The first gap of a non-separable three-dimensional optical lattice, without searching the zone

An atom in the infinite continuum has H = −(∂x² + 0.75∂y² + ∂z²) + V, of period 2π in each coordinate, with

V = −0.8 C₁ − C₂ − C₃ − 0.4 C₄ + 0.2 C₅ + 0.1 C₆
C₁ = cos x
C₂ = cos y
C₃ = cos z
C₄ = cos 2z
C₅ = cos 2x cos y
C₆ = cos 2y cos z

All quantities are dimensionless, and Eₙ(k) is the nth Bloch level. Bound Δ = min E₂(k) − max E₁(k).

Bounds are rounded outwards (lower ones down, upper ones up). Percentages and bounds on Δ come from the printed numbers.

First compare with separable potentials. For factors in [−1, 1], a product falls short of 1 by at most the sum of their shortfalls, and is at most the mean of their squares. Both bounds are exact at the origin:

−1 + cos 2x + cos y ≤ C₅ ≤ 1/2 + (1/4) cos 4x + (1/4) cos 2y
−1 + cos 2y + cos z ≤ C₆ ≤ 1/2 + (1/4) cos 4y + (1/4) cos 2z
V ≥ V₋ = −0.3 − 0.8 cos x + 0.2 cos 2x − 0.8 cos y + 0.1 cos 2y − 0.9 cos z − 0.4 cos 2z
V ≤ V₊ = 0.15 − 0.8 cos x + 0.05 cos 4x − cos y + 0.05 cos 2y + 0.025 cos 4y − cos z − 0.375 cos 2z

Their bands are sums of one-dimensional bands, whose edges are periodic or antiperiodic levels. Leaving out the constants:

axis | V₋: band 1 starts above | V₋: band 2 starts above | V₊: band 1 ends below
x | −0.240 | 0.506 | −0.215
y | −0.298 | 0.425 | −0.420
z | −0.404 | 0.647 | −0.441

So E₁ ≤ 0.15 − 0.215 − 0.42 − 0.441 = −0.926 and, exciting along y, E₂ ≥ −0.3 − 0.24 + 0.425 − 0.404 = −0.519. That proves Δ ≥ 0.407.

Next put walls at x, y, z = ±π. Every Bloch state is allowed by free (Neumann) walls, and every state within hard (Dirichlet) walls obeys any Bloch condition. So at all k, E₂ is at least the second free level N₂, and E₁ at most the first hard level D₁. The box's states separate by parity. Term by term V ≥ −(0.8×1 + 1×1 + 1×1 + 0.4×1 + 0.2×1 + 0.1×1) = −3.5, and subdividing the cell proves V ≥ v = −2.91.

The factor cosⁿ(x/2) vanishes on the walls, and has ⟨−∂x²⟩ = n²/(8n − 4) and ⟨cos hx⟩ = n!²/[(n − h)!(n + h)!]. The product with n = 2, 2 and 3 has kinetic energy 1/3 + 1/4 + 9/20, and ⟨C₁⟩ = 2/3, ⟨C₂⟩ = 2/3, ⟨C₃⟩ = 3/4, ⟨C₄⟩ = 3/10, ⟨C₅⟩ = 1/9 and ⟨C₆⟩ = 1/8. So D₁ ≤ −1.001, which with the bound from V₋ gives Δ ≥ 0.482.

N₂ is the least of the second all-even free level and the other parities' lowest ones.

In large bases of sines and cosines, Ritz's method and a Schur complement, with V ≥ −2.91 on the omitted functions, give:

walls | first function | its energy | lowest level | second level
free | 1 | 0 | [−1.148, −1.147] | [0.325, 0.326]
free | sin(z/2) | 0.75 | [−0.022, −0.021] | –
free | sin(y/2) | 0.6875 | [−0.286, −0.285] | –
free | sin(x/2) | 0.65 | [−0.37822, −0.37821] | –
free | sin(y/2) sin(z/2) | 1.4375 | [0.891, 0.892] | –
free | sin(x/2) sin(z/2) | 1.4 | [0.745, 0.746] | –
free | sin(x/2) sin(y/2) | 1.3375 | [0.531, 0.532] | –
free | sin(x/2) sin(y/2) sin(z/2) | 2.0875 | [1.709, 1.710] | –
hard | cos(x/2) cos(y/2) cos(z/2) | −0.7125 | [−1.05972, −1.05971] | –

So N₂ ≥ −0.37822, from the sin(x/2) level, D₁ ≤ −1.05971, and Δ ≥ 0.68149. Conversely, E₂ ≤ −0.37821 at k = (1/2, 0, 0) and E₁ ≥ −1.05972 at (1/2, 1/2, 1/2), so Δ ≤ 0.68151. Reflected in the walls, a box's states are Bloch states, and here the walls lose nothing within the precision. Smaller bases, with at least one function for each level, fall short of that upper bound on Δ as follows.

kinetic energy up to | free functions | N₂ ≥ | D₁ ≤ | Δ ≥ | relative shortfall | time
1 | 13 | −2.07 | −0.71 | −1.36 | 300% | 32 ms
2.5 | 36 | −0.89 | −0.81 | −0.08 | 112% | 0.1 s
5 | 88 | −0.385 | −1.042 | 0.657 | 3.6% | 47 ms
10 | 213 | −0.37829 | −1.05920 | 0.68091 | 0.088% | 49 ms
20 | 548 | −0.37822 | −1.05970 | 0.68148 | 0.0044% | 0.1 s

Moving one pair of walls to 0 and 2π gives N₂ ≥ −1.098 and D₁ ≤ −0.342 for x; N₂ ≥ −1.134 and D₁ ≤ −0.219 for y; N₂ ≥ −1.125 and D₁ ≤ 0.042 for z. Each of these fails to separate the bands.